Testing ten moments of four fermion modes

The c are fermion operators, and n = c†c. Does any state have these means?
  (a) ⟨n₁⟩ = 0.64, ⟨n₂⟩ = 0.5, ⟨n₃⟩ = 0.68, ⟨n₄⟩ = 0.18, ⟨n₁n₃⟩ = 0.32, ⟨n₂n₄⟩ = 0, ⟨c†₁c₃⟩ = −0.24, ⟨n₃c†₂c₄⟩ = −0.18, ⟨c†₁c†₂c₄c₃⟩ = 0.24, ⟨c†₁c†₄c₃c₂⟩ = 0
  (b) ⟨n₁⟩ = 0.8, ⟨n₂⟩ = 0.64, ⟨n₃⟩ = 0.4, ⟨n₄⟩ = 0.76, ⟨n₁n₃⟩ = 0.34, ⟨n₂n₄⟩ = 0.44, ⟨c†₁c₃⟩ = 0.26, ⟨n₃c†₂c₄⟩ = −0.1, ⟨c†₁c†₂c₄c₃⟩ = 0.3, ⟨c†₁c†₄c₃c₂⟩ = −0.1
  (c) ⟨n₁⟩ = 0.55, ⟨n₂⟩ = 0.3, ⟨n₃⟩ = 0.2, ⟨n₄⟩ = 0.85, ⟨n₁n₃⟩ = 0.15, ⟨n₂n₄⟩ = 0.2, ⟨c†₁c₃⟩ = 0.25, ⟨n₃c†₂c₄⟩ = 0, ⟨c†₁c†₂c₄c₃⟩ = −0.1, ⟨c†₁c†₄c₃c₂⟩ = −0.15
  (d) ⟨n₁⟩ = 0.9, ⟨n₂⟩ = 0.8, ⟨n₃⟩ = 0.8, ⟨n₄⟩ = 0.2, ⟨n₁n₃⟩ = 0.3, ⟨n₂n₄⟩ = 0, ⟨c†₁c₃⟩ = 0.1, ⟨n₃c†₂c₄⟩ = 0.3, ⟨c†₁c†₂c₄c₃⟩ = 0.3, ⟨c†₁c†₄c₃c₂⟩ = 0

(a) For A = x₁·c†₂c₄ + x₂·c†₃c₁ + x₃·n₃ + x₄·c†₄c₂ with real x, every state has ⟨A†A⟩ = xᵀMx ≥ 0 (the G condition). Here Mᵢⱼ is the real part of ⟨Oᵢ†Oⱼ⟩, for the operators O in A. The given means are real, so the adjoint of each operator has the same mean:
  M₁₁ = ⟨n₄⟩ − ⟨n₂n₄⟩; M₁₂ = ⟨c†₁c†₂c₄c₃⟩; M₁₃ = ⟨n₃c†₂c₄⟩; M₁₄ = 0
  M₂₂ = ⟨n₁⟩ − ⟨n₁n₃⟩; M₂₃ = ⟨c†₁c₃⟩; M₂₄ = −⟨c†₁c†₄c₃c₂⟩
  M₃₃ = ⟨n₃⟩; M₃₄ = ⟨n₃c†₂c₄⟩
  M₄₄ = ⟨n₂⟩ − ⟨n₂n₄⟩
With the given numbers, M = [[0.18, 0.24, −0.18, 0], [0.24, 0.32, −0.24, 0], [−0.18, −0.24, 0.68, −0.18], [0, 0, −0.18, 0.5]]. No principal 2 × 2 minor is negative. Completing squares,
  50xᵀMx = (1/25)(−9x₃ + 25x₄)² + (3x₁ + 4x₂ − 3x₃)² + (544/25)x₃².

No square has a negative coefficient, which proves nothing by itself. But the means are those of 4|1100⟩ + 4|1010⟩ + 3|0110⟩ + 3|0011⟩ (created in the order of the modes), of squared norm 50.

(b) With the given numbers, M = [[0.32, 0.3, −0.1, 0], [0.3, 0.46, 0.26, 0.1], [−0.1, 0.26, 0.4, −0.1], [0, 0.1, −0.1, 0.2]]. Completing squares,
  50xᵀMx = (5/2)(x₂ − x₃ + 2x₄)² + (1/16)(16x₁ + 15x₂ − 5x₃)² + (17/240)(19x₂ + 15x₃)² − (287/15)x₂².

The squared forms are independent, so a negative coefficient makes xᵀMx negative for some x, and no state has these means. For example, A = n₃ + c†₂c₄ − c†₃c₁ + c†₄c₂ demands ⟨n₁⟩ + ⟨n₂⟩ + ⟨n₃⟩ + ⟨n₄⟩ − 2⟨c†₁c₃⟩ − ⟨n₁n₃⟩ − 2⟨n₂n₄⟩ + 4⟨n₃c†₂c₄⟩ − 2⟨c†₁c†₂c₄c₃⟩ + 2⟨c†₁c†₄c₃c₂⟩ ≥ 0, but 0.8 + 0.64 + 0.4 + 0.76 − 2·0.26 − 0.34 − 2·0.44 + 4·(−0.1) − 2·0.3 + 2·(−0.1) = −0.34.

(c) With the given numbers, M = [[0.65, −0.1, 0, 0], [−0.1, 0.4, 0.25, 0.15], [0, 0.25, 0.2, 0], [0, 0.15, 0, 0.1]]. Completing squares,
  20xᵀMx = (1/2)(3x₂ + 2x₄)² + (1/4)(5x₂ + 4x₃)² + (1/13)(13x₁ − 2x₂)² − (159/52)x₂².

No state has these means: A = −n₃ + c†₃c₁ − c†₄c₂ demands ⟨n₁⟩ + ⟨n₂⟩ + ⟨n₃⟩ − 2⟨c†₁c₃⟩ − ⟨n₁n₃⟩ − ⟨n₂n₄⟩ + 2⟨n₃c†₂c₄⟩ + 2⟨c†₁c†₄c₃c₂⟩ ≥ 0, but 0.55 + 0.3 + 0.2 − 2·0.25 − 0.15 − 0.2 + 2·(−0.15) = −0.1.

(d) With the given numbers, M = [[0.2, 0.3, 0.3, 0], [0.3, 0.6, 0.1, 0], [0.3, 0.1, 0.8, 0.3], [0, 0, 0.3, 0.8]]. Completing squares,
  10xᵀMx = (1/8)(3x₃ + 8x₄)² + (1/2)(2x₁ + 3x₂ + 3x₃)² + (1/6)(3x₂ − 7x₃)² − (139/24)x₃².

No state has these means: A = −n₃ + 3c†₂c₄ − c†₃c₁ demands ⟨n₁⟩ + ⟨n₃⟩ + 9⟨n₄⟩ + 2⟨c†₁c₃⟩ − ⟨n₁n₃⟩ − 9⟨n₂n₄⟩ − 6⟨n₃c†₂c₄⟩ − 6⟨c†₁c†₂c₄c₃⟩ ≥ 0, but 0.9 + 0.8 + 9·0.2 + 2·0.1 − 0.3 − 6·0.3 − 6·0.3 = −0.2.